Hydrogen in a 120° wedge of a ball: local-energy bounds

In atomic units, H = −½∇² − 1/r acts in the 3D continuum region r < 4, 0 < φ < 2π/3, with ψ = 0 at r = 4 and ψ = 0 on the flat part of the boundary. The wave function is regular at r = 0. Bound E, the lowest level with the angular factor (sin θ)^(3/2) sin(3φ/2), from both sides. Levels are counted within that sector.

Bounds, including intermediate ones, are rounded outwards (lower ones down, upper ones up). Gaps and shortfalls come from the printed numbers.

Removing the wall at r = 4 lowers every level, to the Coulomb level n = 3/2 + 1 = 5/2, so E ≥ −1²/(2·2.5²) = −0.08000. A share 0.31 of the kinetic energy holds −1/r above its level n = 5/2, −0.08/0.31. The other 0.69 sees the empty cavity, whose lowest level exceeds 0.8242, so E ≥ 0.69·0.8242 − 0.08/0.31 ≥ 0.3106. The tangent 1/r ≤ (7/8)/r² + 2/7 turns the empty cavity's Bessel order 2 into 3/2. That function's first positive zero exceeds 4.493, so E ≥ 4.493²/32 − 2/7 ≥ 0.3451.

The angular factor is an eigenfunction of the angular Laplacian with eigenvalue −15/4. Put r = 4x and write the radial function as r^(3/2) f(x). On 0 < x < 1,
  Hf = [−x f″ − 5f′ − 8f]/(32x).
The boundary condition is f(1) = 0. If f > 0 inside, E lies between the extremes of the local energy e = Hf/f (Barta). For e to stay finite, f needs f′(0) = −(8/5)f(0) (the cusp) and f″(1) = −5f′(1).

For f = a₀ + a₁x + a₂x² + a₃x³ that means 8a₀ + 5a₁ = 0, a₀ + a₁ + a₂ + a₃ = 0 and 5a₁ + 12a₂ + 21a₃ = 0, so f = 45 − 72x + 23x² + 4x³ = (1 − x)(45 − 27x − 4x²). Then e = (75 + 8x)/(360 − 216x − 32x²), which is least at x = 0 and greatest at x = 1, so 5/24 ≤ E ≤ 83/112.

Degree 4 allows:
  f = (1 − x)(15 − 9x − 5x² + 3x³) = 15 − 24x + 4x² + 8x³ − 3x⁴,
  f′ = −24 + 8x + 24x² − 12x³,
  f″ = 8 + 48x − 36x²,
  32x·Hf = 144x − 200x² + 32x³ + 24x⁴,
  e = (18 − 7x − 3x²)/(60 − 36x − 20x² + 12x³).
Expand both polynomials in x^j(1 − x)^(3 − j):
j | numerator | denominator | ratio
0 | 18 | 60 | 0.300
1 | 47 | 144 | 0.326
2 | 37 | 88 | 0.420
3 | 8 | 16 | 0.500
The denominators are positive, so f has no other zero and e is a weighted mean of the ratios. Rows 0 and 3 prove 0.300 ≤ E ≤ 0.500.

Degree 7 does better:
  f = (1 − x)(160 − 96x − 88x² + 58x³ + 21x⁴ − 21x⁵ + 4x⁶) = 160 − 256x + 8x² + 146x³ − 37x⁴ − 42x⁵ + 25x⁶ − 4x⁷,
  f′ = −256 + 16x + 438x² − 148x³ − 210x⁴ + 150x⁵ − 28x⁶,
  f″ = 16 + 876x − 444x² − 840x³ + 750x⁴ − 168x⁵,
  32x·Hf = 1952x − 3130x² + 16x³ + 2186x⁴ − 1164x⁵ + 108x⁶ + 32x⁷,
  e = (976 − 589x − 581x² + 512x³ − 70x⁴ − 16x⁵)/(2560 − 1536x − 1408x² + 928x³ + 336x⁴ − 336x⁵ + 64x⁶).
Expand both polynomials in x^j(1 − x)^(6 − j):
j | numerator | denominator | ratio
0 | 976 | 2560 | 0.38125
1 | 5267 | 13824 | 0.38100
2 | 11114 | 29312 | 0.37916
3 | 11818 | 31136 | 0.37956
4 | 6730 | 17712 | 0.37997
5 | 1967 | 5168 | 0.38061
6 | 232 | 608 | 0.38158
Rows 2 and 6 prove 0.37916 ≤ E ≤ 0.38158. Subdivision sharpens that to 0.37981 ≤ E ≤ 0.38158, with e least near x = 0.53.

The next level in the sector is Δ ≈ 1.28 higher. Polynomials fitted to flatten e about a numerical solution's energy, checked exactly, give:
degree | lower | upper | gap/Δ | seconds
5 | 0.374 | 0.387 | 0.010 | 0.007
7 | 0.37997 | 0.38010 | 1.0e-4 | 0.01
9 | 0.38003470 | 0.38003537 | 5.2e-7 | 0.01

At E ≈ 0.38004 the eigenfunction's series begins 1 − 1.6x + 0.0532x² + 0.906x³ − 0.247x⁴ − 0.201x⁵, and f/160 begins 1 − 1.6x + 0.05x² + 0.913x³ − 0.231x⁴ − 0.263x⁵. The printed f of degree 7 has ⟨r⟩ ≈ 2.370, against 2.369 for the eigenfunction (both uncertified). Its bounds are 0.0014 Δ apart, while its mean energy is only 2.1e-8 Δ above E (from unrounded values). The comparison bounds fall short of the best upper bound by 0.36 Δ (free atom), 0.054 Δ (shared kinetic energy) and 0.027 Δ (inverse-square tangent).

Local-energy bounds on the same level as the outer wall moves:
outer wall's r | lower | upper
2.8 | 1.0538 | 1.0539
3.6 | 0.5257 | 0.5258
4 | 0.3800 | 0.3801
5.2 | 0.1423 | 0.1424